Positive kernels for the spin-1 chain with Heisenberg couplings 2/(r(r + 1)) and short-range Heisenberg bonds

Each site n ∈ ℤ has a spin Sₙ of length 1 (ħ = 1), and

H = Σₙ Σᵣ J(r) Sₙ·Sₙ₊ᵣ + Σₙ [0.5 Sₙ·Sₙ₊₁],

with J(r) = 2/(r(r + 1)) for every r ≥ 1. Bound the ground-state energy per site, e, with no cut-off on the range.

Bounds are rounded outwards (lower ones down, upper ones up), and each term of a lower bound, such as the self-energy, is rounded down. Gaps and percentages come from the printed numbers.

For a block of ℓ adjacent spins with total spin T, let Q(ℓ) = T² ≥ 0. Summed over positions, it holds each pair at distance r < ℓ with weight 2(ℓ − r), and each Sₙ² with weight ℓ. Since J = 1, 1/3, 1/6, 1/10, 1/15, 1/21, … is convex, the numbers a(ℓ) = [J(ℓ − 1) − 2J(ℓ) + J(ℓ + 1)]/2 are positive: a(4) = 1/60, a(5) = 1/140, a(6) = 1/280, a(7) = 1/504, …. Per site, the sum of a(ℓ)Q(ℓ) over ℓ ≥ 4 is ½G(0) Sₙ² + Σᵣ G(r) Sₙ·Sₙ₊ᵣ, where G equals J for r ≥ 3 and continues inwards along a straight line, G(2) = 7/30, G(1) = 3/10 and G(0) = 11/30. G is called a positive kernel because this operator is nonnegative.

Taking that operator out of H leaves J − G = 7/10 at r = 1 and 1/10 at r = 2, the short-range terms, and the self-energy −(11/60) Sₙ² = −11/30. Apart from that constant, this is the sum of the translates of

K = (3/5) (S₁·S₂ + S₂·S₃) + (1/10) S₁·S₃,

and so at least K's lowest level per site. The sectors of K begin at −1.3 for total spin 0 (1 multiplet), −1.7 for 1 (3), −0.5 for 2 (2) and 1.3 for 3 (1). So e ≥ −1.7 − 0.3667 = −2.0667.

A matrix-product state of bond dimension 24, with blocks of over 49 spins bounded piecewise by Cauchy–Schwarz, gives e ≤ −1.923. It has ⟨Q(4)⟩ = 1.43, ⟨Q(5)⟩ = 1.71, ⟨Q(6)⟩ = 1.52, ⟨Q(7)⟩ = 1.66 and ⟨Q(12)⟩ = 1.59. Its Σ a(ℓ)⟨Q(ℓ)⟩ over 4 ≤ ℓ ≤ 49 is 0.0511, which is 36% of the gap from −1.923 down to −2.0667.

Using only blocks with ℓ ≥ 6 gives G(0), …, G(4) ≈ 0.161905, 0.1429, 0.1238, 0.1048, 0.0857, so J − G ≈ 0.8571, 0.2095, 0.0619, 0.0143. Sharing each remaining term unevenly among its copies on five spins gives

K = 0.2 S₁·S₂ + 0.47855 S₂·S₃ + 0.47855 S₃·S₄ + 0.2 S₄·S₅ + 0.2095 S₂·S₄ + 0.03095 S₁·S₄ + 0.03095 S₂·S₅ + 0.0143 S₁·S₅.

The lowest sectors of K begin at −1.720 for total spin 0, −1.81195 for 1, −1.452 for 2 and −0.939 for 3. So e ≥ −1.8120 − 0.1620 (self-energy) − 0.0002 (rounding of the couplings) = −1.9742.

Below, couplings that fit in a cluster are bounded by minimizing over density matrices with equal left and right marginals. The longer ones are each set to their least value, −2 J(r), or absorbed in a kernel that equals J at those distances. It is the straight line, or an optimized one that may hold any squares of weighted sums of 25 adjacent spins. A gap is the distance to −1.923 as a fraction of |e| ≈ 1.923.

spins | ΣJ beyond the cluster | bond by bond | gap | straight line | gap | optimized | gap | its time
3 | 0.67 | −3.25001 | 69% | −2.0667 | 7.5% | −2.041 | 6.1% | 0.09 s
4 | 0.50 | −3.167 | 65% | −2.0667 | 7.5% | −2.041 | 6.1% | 0.1 s
5 | 0.40 | −2.737 | 42% | −1.973 | 2.6% | −1.963 | 2.1% | 0.2 s
6 | 0.33 | −2.687 | 40% | −1.973 | 2.6% | −1.963 | 2.1% | 0.3 s
7 | 0.29 | −2.516 | 31% | −1.945 | 1.1% | −1.940 | 0.88% | 5 s

Altogether −1.940 ≤ e ≤ −1.923. The lower bound comes from the table's optimized entry for seven spins, by a separate certificate that is not printed. On seven spins the optimized kernel leaves a gap of 0.017, 35 times smaller than the 0.593 from bounding far bonds one by one. The kernels there, and the uncertified means of Sₙ·Sₙ₊ᵣ, are:

r | J | straight-line G | optimized G | mean with the optimized G | in the trial state
0 | – | 0.091 | 0.091 | – | –
1 | 1.0 | 0.083 | 0.088 | −1.415 | −1.399
2 | 0.33 | 0.075 | 0.082 | 0.767 | 0.696
3 | 0.17 | 0.067 | 0.074 | −0.632 | −0.481
4 | 0.10 | 0.060 | 0.064 | 0.559 | 0.321
5 | 0.067 | 0.052 | 0.055 | −0.632 | −0.232
6 | 0.048 | 0.044 | 0.045 | 0.767 | 0.165